Certifying the spin gap of an acyclic C₁₁H₁₃ radical in the Pariser–Parr–Pople model

The molecule is C₁₁H₁₃, with the SMILES [CH2]C(=C)C=CC(=C)C=CC=C. Its 11 carbons, numbered in that order, have one π orbital each, and the 10 bonds are 1–2–3, 4–5–6–7, 8–9–10–11, 2–4 and 6–8. The Hamiltonian is H = −t Σ hᵢⱼ + U Σ nᵢ↑nᵢ↓ + Σ Vᵢⱼ(nᵢ − 1)(nⱼ − 1), where hᵢⱼ = Σσ (c†ᵢσ cⱼσ + h.c.) hops along a bond. Here t = 2.4 eV and U = 11.26 eV. The geometry is idealized as flat, with bonds of 1.4 Å and 120° angles; 1–2–4–5, 2–4–5–6, 4–5–6–8, 5–6–8–9, 6–8–9–10 and 8–9–10–11 are trans. The last sum has each pair of atoms once. At r Å apart, Vᵢⱼ is Ohno's form U/√(1 + (Ur/14.4)²) rounded to 0.01 eV, which at the shortest distances gives 7.59 eV at 1.40 Å, 5.25 eV at 2.425 Å and 4.68 eV at 2.80 Å.

For 11 π electrons in this finite lattice model, E(S) is the lowest energy with total spin S. Which spin lies lowest, and by how much?

Bounds are rounded outwards (lower ones down, upper ones up). Gaps and percentages come from the rounded numbers.

The Hückel levels are ±4.948, ±4.234, ±3.394, ±1.665, ±0.951 and 0 eV, so 11 free electrons leave an open shell, with one in the orbital at 0 eV. That level is spanned by |1⟩ − |3⟩. Atoms 1, 3, 4, 6, 9 and 11 form one sublattice, against five in the other, so Ovchinnikov's rule suggests S = 1/2. The table has the first four of the six possible spins.

S | multiplets | free electrons | E(S) ≤ (Lanczos vector)
1/2 | 104,544 | −30.38 | −21.423
3/2 | 81,675 | −28.48 | −19.949
5/2 | 24,200 | −25.15 | −17.721
7/2 | 2,904 | −18.36 | −12.732

The trial states suggest Δ = E(3/2) − E(1/2) ≈ 1.474 eV, but a positive lower bound on Δ needs a lower bound on E(3/2) above −21.423 eV. We minimize ⟨H⟩ over moments for which ⟨A†B⟩ is a positive semidefinite matrix, and verify the dual solution in interval arithmetic. The sector enters as ⟨A†Z⟩ = 0 for Z = Σnᵢ − 11 and the total Sᶻ − S and S⁺, which annihilate a multiplet's top state. Moments are averaged over particle–hole conjugation. Rung 0 draws A and B from 1, cᵢσ, nᵢ, nᵢ↑nᵢ↓, cᵢ↑cᵢ↓ and the spins Sᵢ, and each later rung adds a family, all together with adjoints, spin-rotated images and i ↔ j.

rung | added | moments | seconds | E(1/2) ≥ | E(3/2) ≥ | Δ ≥ | Δ ≤
0 | – | 462 and 462 | 0.5 | −30.384 | −28.482 | −7.059 | 10.435
1 | nᵢ↓cᵢ↑ on the 11 atoms | 627 and 627 | 0.9 | −25.036 | −23.710 | −2.287 | 5.087
2 | c†ᵢσ cⱼσ′ and cᵢσ cⱼσ′ on the 10 bonds | 1427 and 1427 | 5.9 | −22.257 | −20.992 | 0.431 | 2.308
3 | Sᶻᵢcⱼ↑ + S⁻ᵢcⱼ↓ on the 10 bonds | 1923 and 1923 | 12 | −21.991 | −20.699 | 0.724 | 2.042
4 | nᵢcⱼ↑ on the 10 bonds | 2702 and 2702 | 28 | −21.795 | −20.516 | 0.907 | 1.846
5 | c†ⱼ↓cᵢ↑cᵢ↓ on the 10 bonds | 3753 and 3753 | 66 | −21.714 | −20.409 | 1.014 | 1.765

Rung 2 is the first to prove Δ > 0, and the last bracket is 51% as wide as the expected gap. For the other spins, rung 2 without the condition on S⁺ gives E(S) ≥ −18.192 eV for all S ≥ 5/2. So the ground state is a doublet, as the sublattice count suggested, and these bounds put every other spin at least 1.014 eV higher. The differences of each rung's two lower bounds, 1.326, 1.265, 1.292, 1.279 and 1.305 eV from rung 1 on, are only estimates. At rung 3, a rotation-invariant mixture with only ⟨S²⟩ ≥ 15/4 has 916 moments and gives E(3/2) ≥ −21.990 eV, a loss of 1.291 eV. Keeping Sᶻ = 3/2 but dropping the condition on S⁺ gives −20.701 eV, a loss of 0.002 eV.

Some uncertified moments at rung 5, beside the trial states', are:

moment | S = 1/2, optimum | S = 1/2, trial | S = 3/2, optimum | S = 3/2, trial
⟨Sᶻ₁⟩ | 0.263 | 0.294 | 0.319 | 0.321
⟨Sᶻ₂⟩ | −0.054 | −0.068 | −0.060 | −0.075
⟨Sᶻ₃⟩ | 0.256 | 0.286 | 0.315 | 0.315
⟨Sᶻ₄⟩ | 0.028 | 0.028 | 0.128 | 0.132
⟨Sᶻ₅⟩ | −0.018 | −0.032 | 0.030 | 0.003
⟨Sᶻ₆⟩ | 0.005 | 0.009 | 0.028 | 0.033
⟨Sᶻ₇⟩ | 0.007 | −0.021 | 0.352 | 0.368
⟨Sᶻ₈⟩ | −0.0004 | −0.004 | 0.076 | 0.072
⟨h₁₂⟩ | 1.205 | 1.218 | 1.141 | 1.173
⟨h₂₃⟩ | 1.214 | 1.240 | 1.149 | 1.189
⟨h₂₄⟩ | 0.774 | 0.698 | 0.897 | 0.818
⟨h₄₅⟩ | 1.559 | 1.615 | 1.278 | 1.323
⟨h₅₆⟩ | 0.813 | 0.736 | 1.017 | 0.978
⟨h₆₇⟩ | 1.459 | 1.558 | 0.926 | 0.883
⟨h₆₈⟩ | 0.836 | 0.753 | 1.113 | 1.136
⟨h₈₉⟩ | 1.521 | 1.572 | 1.118 | 1.053
electrons per orbital at −1.665 | 1.876 | 1.882 | 1.746 | 1.747
electrons per orbital at −0.951 | 1.774 | 1.823 | 1.129 | 1.146
electrons per orbital at 0.000 | 1.000 | 1.000 | 1.000 | 1.000
electrons per orbital at 0.951 | 0.226 | 0.177 | 0.871 | 0.854
electrons per orbital at 1.665 | 0.124 | 0.118 | 0.254 | 0.253

For the plain Hubbard model on the same graph, in units of t, the first rungs give these lower bounds on Δ.

model | E(1/2) ≤ | E(3/2) ≤ | difference | rung 1 | rung 2 | rung 3
Hubbard, U = 1t | −10.276 | −9.655 | 0.621 | 0.427 | 0.453 | 0.529
Hubbard, U = 2t | −8.361 | −7.855 | 0.506 | 0.042 | 0.122 | 0.306
Hubbard, U = 4t | −5.737 | −5.384 | 0.353 | −0.425 | −0.281 | 0.050